Ground-state bootstrap of an anharmonic well in a magnetic field

A spinless particle of unit mass and charge moves in ℝ², with ħ = 1, in a uniform field B = 4 across the plane. H = ½(p − A)² + V, with A = ½B(−y, x) and
  V = 0.5x² + x⁴ + y² + 0.25y⁴ − 0.5x + 2x³.
Bound the ground energy E₀ on both sides.

Bounds, including those on V and trial energies, are rounded outwards (lower ones down, upper ones up). Widths, growth factors and percentages come from the printed numbers, and keep two significant digits.

Expanded,
  H = 0.5p_x² + 0.5p_y² − 2xp_y + 2yp_x + x⁴ + 0.25y⁴ + 2x³ + 2.5x² + 3y² − 0.5x.
Means are averaged over the symmetry y → −y with complex conjugation. The equations of motion are
  i[H, x] = p_x + 2y
  i[H, y] = p_y − 2x
  i[H, p_x] = 2p_y − 4x³ − 6x² − 5x + 0.5
  i[H, p_y] = −2p_x − y³ − 6y
and stationarity gives
  O = y: ⟨p_y⟩ − 2⟨x⟩ = 0
  O = p_x: 2⟨p_y⟩ − 4⟨x³⟩ − 6⟨x²⟩ − 5⟨x⟩ + 0.5 = 0
  O = xy: ⟨xp_y⟩ + ⟨yp_x⟩ − 2⟨x²⟩ + 2⟨y²⟩ = 0
  O = xp_x: ⟨p_x²⟩ + 2⟨xp_y⟩ + 2⟨yp_x⟩ − 4⟨x⁴⟩ − 6⟨x³⟩ − 5⟨x²⟩ + 0.5⟨x⟩ = 0
  O = yp_y: ⟨p_y²⟩ − 2⟨xp_y⟩ − 2⟨yp_x⟩ − ⟨y⁴⟩ − 6⟨y²⟩ = 0
No operator lowers the ground energy, so ⟨O†[H, O]⟩ ≥ 0:
  O = x − iy: −⟨xp_y⟩ + ⟨yp_x⟩ + 2⟨x²⟩ + 2⟨y²⟩ + 1 ≥ 0
  O = p_x + ip_y: −2⟨p_x²⟩ − 2⟨p_y²⟩ + 4⟨x³p_y⟩ − ⟨y³p_x⟩ + 6⟨x²p_y⟩ + 5⟨xp_y⟩ − 6⟨yp_x⟩ − 0.5⟨p_y⟩ + 6⟨x²⟩ + 1.5⟨y²⟩ + 6⟨x⟩ + 5.5 ≥ 0
  O = p_x − ip_y: 2⟨p_x²⟩ + 2⟨p_y²⟩ − 4⟨x³p_y⟩ + ⟨y³p_x⟩ − 6⟨x²p_y⟩ − 5⟨xp_y⟩ + 6⟨yp_x⟩ + 0.5⟨p_y⟩ + 6⟨x²⟩ + 1.5⟨y²⟩ + 6⟨x⟩ + 5.5 ≥ 0
  O = p_x − ix: −⟨p_x²⟩ + 2⟨xp_y⟩ − 2⟨yp_x⟩ − 4⟨x⁴⟩ − 6⟨x³⟩ + ⟨x²⟩ + 6.5⟨x⟩ + 3 ≥ 0
  O = p_y − iy: −⟨p_y²⟩ + 2⟨xp_y⟩ − 2⟨yp_x⟩ − ⟨y⁴⟩ − 4.5⟨y²⟩ + 3.5 ≥ 0

The lowest Landau level and V ≥ −0.063, which a sum of squares proves, give E₀ ≥ 1.937. With mixed moments, H equals 2.07 + v†Gv, where the positive pivots of G's Gaussian elimination show that it is a sum of squares:
  v = (p_y, ip_x, y², x², iy, x, 1), G = [0.5, −0.453, 0, 0, −1.21, −1, 0; −0.453, 0.5, 0, 0, 1, 0.989, 0.0413; 0, 0, 0.25, 0, 0, 0, −0.0363; 0, 0, 0, 1, 0, 1, −0.29; −1.21, 1, 0, 0, 3.0726, 2.33, −0.046; −1, 0.989, 0, 1, 2.33, 3.08, −0.25; 0, 0.0413, −0.0363, −0.29, −0.046, −0.25, 0.129], pivots ≈ 0.50, 0.090, 0.25, 1.0, 0.041, 0.0031, 0.020
So E₀ ≥ 2.07.

By themselves, squares O†O with O above weight 2 add nothing, since their leading terms can't cancel. They count in the rows that impose both ⟨O†O⟩ ≥ 0 and ⟨O†[H, O]⟩ ≥ 0. The weights are 1 for x and y and 2 for each momentum. The table has the least and greatest ⟨H⟩ that the constraints allow, for all O up to a weight, from exactly checked semidefinite duals. The width between them is relative to E₀ − min V ≈ 2.41.

constraints | free moments | lower | upper | width | seconds
squares only | 16 | 2.09 | none | — | 0.01
both, weight 2 | 13 | 2.09 | 2.51 | 0.17 | 0.04
both, weight 3 | 27 | 2.3402 | 2.397 | 0.024 | 0.1
both, weight 4 | 43 | 2.344564 | 2.34519 | 2.6×10⁻⁴ | 0.4
both, weight 5 | 70 | 2.34459018 | 2.34459095 | 3.2×10⁻⁷ | 3

A trial state with 46 oscillator states a mode gives E₀ ≤ 2.34459029. With constraints left out at weight 4, each bound's distance from the opposite end of the best interval, [2.34459018, 2.34459029], grows by the factor in brackets:

restriction | lower | upper
momenta appear in no product | 2.318 (×1000) | 2.51 (×280)
no product of two momenta | 2.34435 (×9.1) | 2.3488 (×7.0)
no O above weight 2 mixes variables | 2.3435 (×41) | 2.364 (×32)
⟨O†[H, O]⟩ ≥ 0 only to weight 3, stationarity kept | 2.3402 (×170) | 2.397 (×87)
⟨O†O⟩ only to weight 3 | 2.3428 (×68) | 2.370 (×42)

With ⟨H⟩ at most the trial state's energy, the constraints bound other means, beside uncertified values.

mean of | certified at weight 4 | an optimum with squares only
L = xp_y − yp_x | [0.5698, 0.5715] | 0.96
x² + y² | [0.70529, 0.70613] | 0.93
x | [−0.50037, −0.49963] | −0.50
x² − y² | [0.36604, 0.36690] | 0.64
(x² + y²)² | [0.9802, 0.9821] | 1.41

The trial states (x + iy)ᵐ exp(−(x² + y²)/4v) have energies
  m = 0: 0.25/v + 5.5v + 3.75v² ≤ 2.497 at v = 0.19
  m = 1: 0.5/v − 2 + 11v + 11.25v² ≤ 3.123 at v = 0.18
At B = 0, weight 4 and a trial state put the ground energy in [1.307997, 1.308049], so the diamagnetic shift is in [1.0365411, 1.0365933]. Keeping the zero-field state adds B²⟨x² + y²⟩/8 ≈ 1.859, which is 79% above the shift's upper bound. In other fields, at weight 4:

B | E₀ | ⟨xp_y − yp_x⟩
2 | [1.6153, 1.6165] | [0.2699, 0.2722]
6 | [3.2387, 3.2402] | [0.918, 0.943]
8 | [4.1882, 4.1929] | [1.29, 1.52]